How low can the energy of SiF₄ go?

50 nonrelativistic electrons move in the continuum among 5 fixed point nuclei: one of charge 14 and four of charge 9. All Coulomb terms are included. E is the infimum of the ground-state energy, in hartrees, over all positions of the nuclei. Bound it by hand.

Final and intermediate bounds are rounded outwards (lower ones down, upper ones up) unless marked ≈, with the constant K rounded down. Gaps come from the printed bounds.

1. The united atom. Drop every repulsion, and give a nucleus of charge Z the share Z/50 of the kinetic energy. The Hamiltonian becomes an average of bare atoms of charge 50, whose shells fill as 2, 8, 18, 22:
E ≥ −1250·(2 + 8/4 + 18/9 + 22/16) = −36875/4 ≥ −9219.

2. The nearest nucleus. The potential is linear in each nuclear charge, so at worst each is 0 or 14. By Baxter's inequality the whole potential energy is at least −Σ 29/dᵢ, where dᵢ is electron i's distance from the nearest nucleus. The kinetic energy at density ρ is at least K∫ρ^(5/3) (Lieb–Thirring), with K = 2.23 (Frank, Hundertmark, Jex and Nam), and Kρ^(5/3) − Wρ ≥ −cW₊^(5/2) with c = 0.4(0.6/K)^(3/2). Here c ≤ 0.0559. For W = 29/d − 29/0.33, ∫W₊^(5/2) ≤ 5·(5π²/4)·29^(5/2)·√0.33 ≤ 160500, so
E ≥ −0.0559·160500 − 50·29/0.33 ≥ −13366.

3. Teller's theorem. By Lieb and Oxford, Σ 1/rᵢⱼ averages at least the Hartree energy D less 1.68∫ρ^(4/3). Since 1.68ρ^(4/3) ≤ 0.23ρ^(5/3) + 0.84²ρ/0.23, that costs 0.84²·50/0.23 ≤ 153.4 and leaves K = 2, with c ≤ 0.0658. What remains is a Thomas–Fermi functional, in which atoms never bind, so each nucleus can be treated alone. The tangent to D at a cloud that screens Z/r to W = Z/(r(1 + ar)²) costs 0.4Z²a, and ∫W^(5/2) = (35π²/32)Z^(5/2)/√a.
Si, with a = 2.2: 0.4·14²·2.2 + 0.0658·(35π²/32)·14^(5/2)/√2.2 ≤ 523.7
F, with a = 1.9: 0.4·9²·1.9 + 0.0658·(35π²/32)·9^(5/2)/√1.9 ≤ 186.8
So E ≥ −523.7 − 4·186.8 − 153.4 ≥ −1425.

4. Separate atoms as the trial state. For this bound, take the fillings 1s² 2p⁶ 2s² 3d⁴ and 1s² 2p⁶ 2s¹, which needn't be the atom's own. Average over determinants and drop exchange. By Newton's theorem each pair repels by at most ⟨1/r⟩ of its later member, so each subshell sees a point charge Z* and can be hydrogenic. Within a nodeless one there is a further factor 1 − C(4n, 2n)/16ⁿ, at most 5/8 for 1s, 0.73 for 2p and 0.78 for 3d. Some combination of hydrogenic 1s and 2s is orthogonal to the 1s already chosen, and serves as 2s with energy at most −Z*²/8.
Si 1s²: Z* = 14 − 5/16 = 13.6875, energy −2·13.6875²/2 ≤ −187.3
Si 2p⁶: Z* = 14 − 2 − 2.5·0.73 = 10.175, energy −6·10.175²/8 ≤ −77.6
Si 2s²: Z* = 14 − 8 − 0.5 = 5.5, energy −2·5.5²/8 ≤ −7.5
Si 3d⁴: Z* = 14 − 10 − 1.5·0.78 = 2.83, energy −4·2.83²/18 ≤ −1.7
F 1s²: Z* = 9 − 5/16 = 8.6875, energy −2·8.6875²/2 ≤ −75.47
F 2p⁶: Z* = 9 − 2 − 2.5·0.73 = 5.175, energy −6·5.175²/8 ≤ −20.08
F 2s¹: Z* = 9 − 8 = 1, energy −1²/8 ≤ −0.12
Adding the atoms, E ≤ −274.1 − 4·95.67 ≤ −656.

Result: −1425 ≤ E ≤ −656. Relative to the trial state's total binding, 656, the gaps are 1305% (united atom), 1937.5% (Baxter and Lieb–Thirring) and 117% (Teller). Step 1 isn't extensive: for 2 copies of SiF₄ the united atom gives −5000·(2 + 8/4 + 18/9 + 32/16 + 40/25) = −48000, below step 2's −26732.